Foreseeing from small pieces where a 2-RDM bound needs help: 10 electrons in 8 orbitals of the molecule NC=C1NCN1 with its C3–N6 bond stretched to 1.80 Å

The molecule C₃H₇N₃ (SMILES NC=C1NCN1, with its heavy atoms numbered from the left), with its C3–N6 bond stretched from 1.43 to 1.80 Å. Bond lengths in Å: C2–C3 1.31. We keep 10 electrons in 8 localized RHF/6-31G* orbitals, and freeze the other 36. Filled in the mean field: 1 = σ(C2–C3), 2 = sp(N6), 3 = sp(N4), 4 = π(C2–C3), 5 = σ(C3–N6). Empty: 6 = σ*(C3–N6), 7 = π*(C2–C3), 8 = σ*(C2–C3).

H = Σ h_pq E_pq + ½ Σ (pq|rs)(E_pq E_rs − δ_qr E_ps), where E_pq = a_p†a_q + b_p†b_q, and a and b annihilate up and down electrons. Our bounds are for this finite model, defined by these rounded integrals, with h_pq = h_qp, (pq|rs) = (qp|rs) = (rs|pq) and all others zero. Repulsion integrals under 12 were replaced by their mean field. All energies are in millihartree.
h11 = −4360, h22 = −3465, h33 = −3129, h44 = −3464, h55 = −3965, h66 = −3604, h77 = −3115, h88 = −2964, h12 = −2, h13 = 6, h15 = −77, h16 = −85, h18 = 231, h23 = 8, h24 = 26, h25 = −147, h26 = 139, h27 = −21, h34 = −124, h35 = 20, h36 = −14, h37 = 74, h45 = −4, h47 = 345, h56 = −169, h58 = −2, h67 = 4, h68 = 89, h78 = −1
(11|11) = 773, (11|22) = 219, (11|33) = 260, (11|44) = 540, (11|55) = 356, (11|66) = 432, (11|77) = 510, (11|88) = 699, (22|22) = 745, (22|33) = 202, (22|44) = 212, (22|55) = 476, (22|66) = 449, (22|77) = 219, (22|88) = 218, (33|33) = 678, (33|44) = 255, (33|55) = 267, (33|66) = 283, (33|77) = 286, (33|88) = 263, (44|44) = 477, (44|55) = 324, (44|66) = 371, (44|77) = 464, (44|88) = 523, (55|55) = 604, (55|66) = 563, (55|77) = 334, (55|88) = 356, (66|66) = 587, (66|77) = 383, (66|88) = 431, (77|77) = 480, (77|88) = 521, (88|88) = 692
(14|14) = 76, (15|15) = 14, (16|16) = 28, (17|17) = 26, (18|18) = 143, (25|25) = 34, (26|26) = 33, (37|37) = 30, (46|46) = 12, (47|47) = 129, (48|48) = 31, (56|56) = 167, (57|57) = 12, (58|58) = 13, (67|67) = 17, (68|68) = 27, (78|78) = 41
(11|15) = −15, (11|16) = −24, (11|26) = −20, (11|27) = 16, (11|37) = −44, (11|56) = 121, (11|58) = −25, (22|16) = 21, (22|18) = −22, (22|25) = 18, (22|27) = −40, (22|47) = −36, (22|56) = −154, (22|58) = 15, (22|68) = −16, (33|18) = −33, (33|34) = 15, (33|36) = 14, (33|37) = 91, (33|47) = −55, (33|56) = 38, (33|58) = 14, (33|68) = 21, (44|26) = −17, (44|27) = 15, (44|37) = −39, (44|56) = 91, (44|58) = −15, (55|15) = 22, (55|16) = 33, (55|18) = −60, (55|25) = 31, (55|26) = −33, (55|34) = 16, (55|37) = −13, (55|47) = −81, (55|56) = −36, (55|58) = 12, (55|68) = −12, (66|15) = 17, (66|16) = 23, (66|18) = −86, (66|25) = 19, (66|26) = −27, (66|34) = 18, (66|37) = −18, (66|47) = −97, (66|56) = 15, (77|26) = −17, (77|27) = 15, (77|37) = −34, (77|56) = 93, (77|58) = −12, (88|15) = −13, (88|16) = −20, (88|26) = −20, (88|27) = 17, (88|37) = −45, (88|56) = 121, (88|58) = −21
(14|57) = −14, (14|78) = 50, (15|16) = 18, (15|18) = −13, (15|47) = −13, (15|68) = −13, (16|68) = −22, (17|48) = 27, (18|34) = −19, (18|47) = 104, (18|56) = −37, (18|58) = −12, (18|68) = −13, (25|26) = −31, (27|56) = 17, (34|47) = −26, (46|67) = −13, (47|56) = −36, (47|58) = −12, (57|67) = 13, (58|68) = 14

We want to raise a lower bound on the energy E of the lowest singlet. In a large molecule, trying every condition would be too slow. Can small pieces of it, as in the method of increments, tell us which to add? The variational 2-RDM (two-electron reduced density matrix) lower bound, or bootstrap, is a semidefinite program. Its unknowns are the one- and two-body moments (expectation values), and it minimizes ⟨H⟩ under conditions that the true state meets. The moments that it finds, the minimizer, need not be those of any state. They can be taken real, and averaged over spin rotations. We start with the sum rules ⟨N⟩ = 10, ⟨E_pq N⟩ = 10⟨E_pq⟩ and ⟨S²⟩ = 0, and with ⟨O†O⟩ ≥ 0 for every O that removes two electrons (the P condition), adds two (Q) or moves one (G). At each step we try several further conditions, and keep the cheapest that gains at least three quarters as much as the best.

For orbital 1, say, α1 = a1†a1, β1 = b1†b1, α1′ = 1 − α1, n1 = E11, m1 = 2 − n1, S1 is its spin, and z1, s1 and d1 project on zero, single and double occupation. A configuration lists the number of electrons in each orbital. The upper bound comes from a truncated configuration-interaction (CI) trial state, here multireference CISD (up to two electrons moved from 22222000, 22220200 or 22202020), at −21366.504. Its main configurations, with their weights rounded down, are 22222000 94.4%, 22220200 2.0%, 22202020 1.9%, 12212011 0.64%, 02222002 0.21%, 22211110 0.12%. We build several such states with the help of full CI, which is affordable here, and pick one with a small error. Full CI also guides the search, by showing how much is left to gain. Numbers are computed in floating point unless they are called proved. Proved bounds are rounded outwards. Unproved energies and gains can be off by 1 in their last digit, as we round them so that they add up. Working uses the printed numbers, an expectation value given without working uses the unrounded moments, and a 0 may be a small number rounded.

We group each empty orbital with the filled one with which it has the largest exchange integral (pq|pq), which gives {1,8}, {2}, {3}, {4,7} and {5,6}. A piece is a few of these groups, with the other orbitals frozen at their mean-field occupations. P, Q and G are exact for two electrons or two holes, so the error starts with pairs of groups. We compare them with the lowest singlet of each such piece that has two to four empty orbitals.
piece | filled orbitals | largest integral that excites both | gap
{1,4,7,8} | σ(C2–C3) and π(C2–C3) | (18|47) = 104 | 0.704
{1,5,6,8} | σ(C2–C3) and σ(C3–N6) | (18|56) = −37 | 0.459
{4,5,6,7} | π(C2–C3) and σ(C3–N6) | (47|56) = −36 | 0.715
If these errors simply added, the whole bound's would be 1.878.

Step 1. P, Q and G give −21370.232, which leaves a gap of 3.728. We show a few of the moments, rounded, in units of 10⁻⁴. We mostly pick ones that differ a lot from the trial state's, or that a test below depends on.
moment | meaning | trial state | minimizer
z1 | σ(C2–C3) empty | 26 | 39
m1n6 | holes in σ(C2–C3) times electrons in σ*(C3–N6) | 17 | 160
n6n7 | electrons in σ*(C3–N6) times electrons in π*(C2–C3) | 44 | 188
S1·S4 | spin correlation of σ(C2–C3) and π(C2–C3) | −30 | −38
S1·S7 | spin correlation of σ(C2–C3) and π*(C2–C3) | 16 | 27
E61² | a pair from σ(C2–C3) to σ*(C3–N6) | −205 | −678
E71E84 | electrons from σ(C2–C3) to π*(C2–C3) and from π(C2–C3) to σ*(C2–C3) | 100 | −61
Against the trial state, the minimizer changes the terms of H that move no electrons by +5.49. Among the others, it saves most on moving two electrons from σ(C2–C3) and π(C2–C3) to π*(C2–C3) and σ*(C2–C3) (−2.38), then a pair from σ(C2–C3) to σ*(C3–N6) (−1.32), then a pair from σ(C2–C3) to σ*(C2–C3) (−0.95).
With K = n6 + n7 + n8 electrons excited, ⟨K(K − 1)⟩/⟨K⟩ would be 1 for double excitations alone. It is 1.06 in the trial state and 1.45 in the minimizer, whose excitations come in larger bunches.

To find the numbered tests, we scan thousands of simple inequalities at the minimizer, and pick a few that it breaks, favouring short ones with a large estimated gain.

(1) The spin of σ(C2–C3) can't pair fully with π(C2–C3) and σ*(C2–C3) at once. They have spin j ≤ 1, and its product with a spin ½ is at least −(j + 1)/2. So S1·(S4 + S8) ≥ −s1.
⟨s1 + S1·S4 + S1·S8⟩ = 63 + (−38) + (−41) = −16, which is impossible. The trial state gives 3.1.

(2) The spin of π*(C2–C3) can couple to σ(C2–C3) only while that holds one electron, and S1·S7 is −¾ in a singlet and ¼ in a triplet. So S1·S7 ≤ ¼ s1.
⟨¼ s1 − S1·S7⟩ = ¼(63) − 27 = −11.25, which is impossible. The trial state gives 2.1.

Erdahl's T1 condition is ⟨O†O + OO†⟩ ≥ 0 for any sum O of products of three annihilators. The three-body terms cancel. T2 is like T1, but for products of a creator followed by two annihilators. Braces limit O to some orbitals. Doublet or quartet limits O to that spin. We can ask that a few orbitals have a positive reduced density matrix, with only the electron numbers and spins that the other orbitals can complete. Its higher moments are new unknowns, shared with any other condition on those orbitals.
A condition's cost is its number of Lagrange multipliers: one for an equation or inequality, and r(r + 1)/2 for each spin block with r rows, which makes 6304 for P, Q and G. Its gain is the rise in the bound when we add it and solve again. Its gain in its piece is defined in the same way, for the piece made of its own orbitals, with the conditions kept so far that lie there.
condition | cost | gain in its piece | gain
T1 on {1,4,7,8} | 220 | 0.527 | 0.351
T1 on {1,5,6,8} | 220 | 0.444 | 0.449
T1 on {4,5,6,7} | 220 | 0.603 | 0.060
quartet T2 on {1,4,7,8} | 300 | 0.527 | 0.578
quartet T2 on {1,5,6,8} | 300 | 0.444 | 0.299
density matrix of {4,5,6,7} | 902 | 0.715 | 0.312
We keep T1 on {1,5,6,8}, and the gap falls to 3.279.

Step 2.
moment | meaning | trial state | minimizer
d8 | σ*(C2–C3) doubly occupied | 26 | 33
z1 | σ(C2–C3) empty | 26 | 38
m1n6 | holes in σ(C2–C3) times electrons in σ*(C3–N6) | 17 | 83
n6n7 | electrons in σ*(C3–N6) times electrons in π*(C2–C3) | 44 | 140
E71E84 | electrons from σ(C2–C3) to π*(C2–C3) and from π(C2–C3) to σ*(C2–C3) | 100 | 14
⟨K(K − 1)⟩/⟨K⟩ is 1.34, against 1.06 in the trial state.

The negative eigenvalues of the whole T1 matrix, over spin orbitals, add up to −563 in those units, with most weight on products of the orbitals 178 (11%), 148 (9%), 566 (7%) and 556 (6%). Those of T2 add up to −3181, led by 7†56 (4%), 4†56 (3%), 6†56 (3%) and 5†47 (2%).

(3) W = 8 S1·S8 + 5 S1·S4 vanishes unless σ(C2–C3) has an unpaired electron. If only orbital 8 has one too, W ≥ −6, and if only 4 has, W ≥ −15/4. If both have, W is 13/4 in the quartet and −27/4 or ¼ in the doublets. So W ≥ −(27/4) s1.
⟨(27/4) s1 + 8 S1·S8 + 5 S1·S4⟩ = (27/4)(62) + 8(−43) + 5(−34) = −95.5, which is impossible. The trial state gives 21.9.

(4) The spin of σ*(C2–C3) can't pair fully with σ(C2–C3) and π*(C2–C3) at once. They have spin j ≤ 1. So S8·(S1 + S7) ≥ −s8.
⟨s8 + S1·S8 + S7·S8⟩ = 73 + (−43) + (−40) = −10, which is impossible. The trial state gives 4.9.

T2′ extends T2 by letting each of its two squares add its own single annihilators, on any of the same orbitals, to O.
condition | cost | gain in its piece | gain
T1 on {1,4,7,8} | 220 | 0.527 | 0.349
T1 on {4,5,6,7} | 220 | 0.603 | 0.030
quartet T2 on {1,4,7,8} | 300 | 0.527 | 0.485
quartet T2 on {4,5,6,7} | 300 | 0.603 | 0.140
density matrix of {1,5,6,8} | 902 | 0.015 | 0.373
T1 on {1,4,5,6,7,8} | 2695 | 1.343 | 1.352
T2′ on {1,4,7,8} | 2928 | 0.703 | 0.627
T2′ on {1,5,6,8} | 2928 | 0.015 | 0.227
We keep T1 on {1,4,5,6,7,8}, and the gap falls to 1.927.

Step 3.
moment | meaning | trial state | minimizer
m1n6 | holes in σ(C2–C3) times electrons in σ*(C3–N6) | 17 | 56
m5n6 | holes in σ(C3–N6) times electrons in σ*(C3–N6) | 900 | 928
n6n8 | electrons in σ*(C3–N6) times electrons in σ*(C2–C3) | 13 | 50
E74E65 | electrons from π(C2–C3) to π*(C2–C3) and from σ(C3–N6) to σ*(C3–N6) | 707 | 835
E81E74 | electrons from σ(C2–C3) to σ*(C2–C3) and from π(C2–C3) to π*(C2–C3) | −1454 | −1503

(5) X = α1′ + β2′ + β5′ − β6 takes integer values, so X(X − 1) ≥ 0.
⟨½X(X − 1)⟩ = ⟨β6 + α1′β2′ + α1′β5′ − α1′β6 + β2′β5′ − β2′β6 − β5′β6⟩ = 252 + 2 + 6 − 14 + 2 − 13 − 239 = −4, which is impossible. The trial state gives 1.4.

From here on, if no candidate gains much, we also try T2′ on one or two pieces of three groups, which we pick by an estimate on the whole molecule.
condition | cost | gain in its piece | gain
T1 on {4,5,6,7} | 220 | 0.603 | 0.000
T1 on {1,3,5,6,8} | 875 | 0.004 | 0.000
T1 on {3,4,5,6,7} | 875 | 0.589 | 0.033
density matrix of {1,4,7,8} | 902 | 0.704 | 0.193
T2′ on {1,4,7,8} | 2928 | 0.703 | 0.112
T2′ on {1,3,4,7,8} | 10455 | 0.755 | 0.174
T2′ on {1,4,5,6,7,8} | 30201 | 0.662 | 0.976
We keep T2′ on {1,4,5,6,7,8}, and the gap falls to 0.951.

In one more step we solve with 8 conditions, but the one that we would keep narrows the gap by only 3%. We stop without it.

At one of the three steps, a condition with the largest gain in its piece also gained most in the whole. These three additions cost 33116. Leaving out each addition in turn would lose 0.000, 0.000 and 0.976. So T1 on {1,4,5,6,7,8}, for one, could now be dropped. For comparison, P, Q and G would leave 1.351 with all of T1 at a cost of 15792, or 0.296 with all of T2′ at a cost of 164856.

For the conditions that we kept, the Lagrange multipliers write H as a constant plus terms with nonnegative expectation values (a sum-of-squares certificate, too long to print). Rounding them and the trial state, checking in exact arithmetic and rounding the result outwards proves −21367.456 ≤ E ≤ −21366.503.
Evaluating the certificate in the trial state shows where the remaining gap is, rounded so as to add up: 0.036 in P, 0.109 in Q, 0.383 in G and 0.423 in T2′ on {1,4,5,6,7,8}. The other conditions have under 0.001 each. Full CI gives −21366.680, so 0.176 of the gap is the trial state's own error.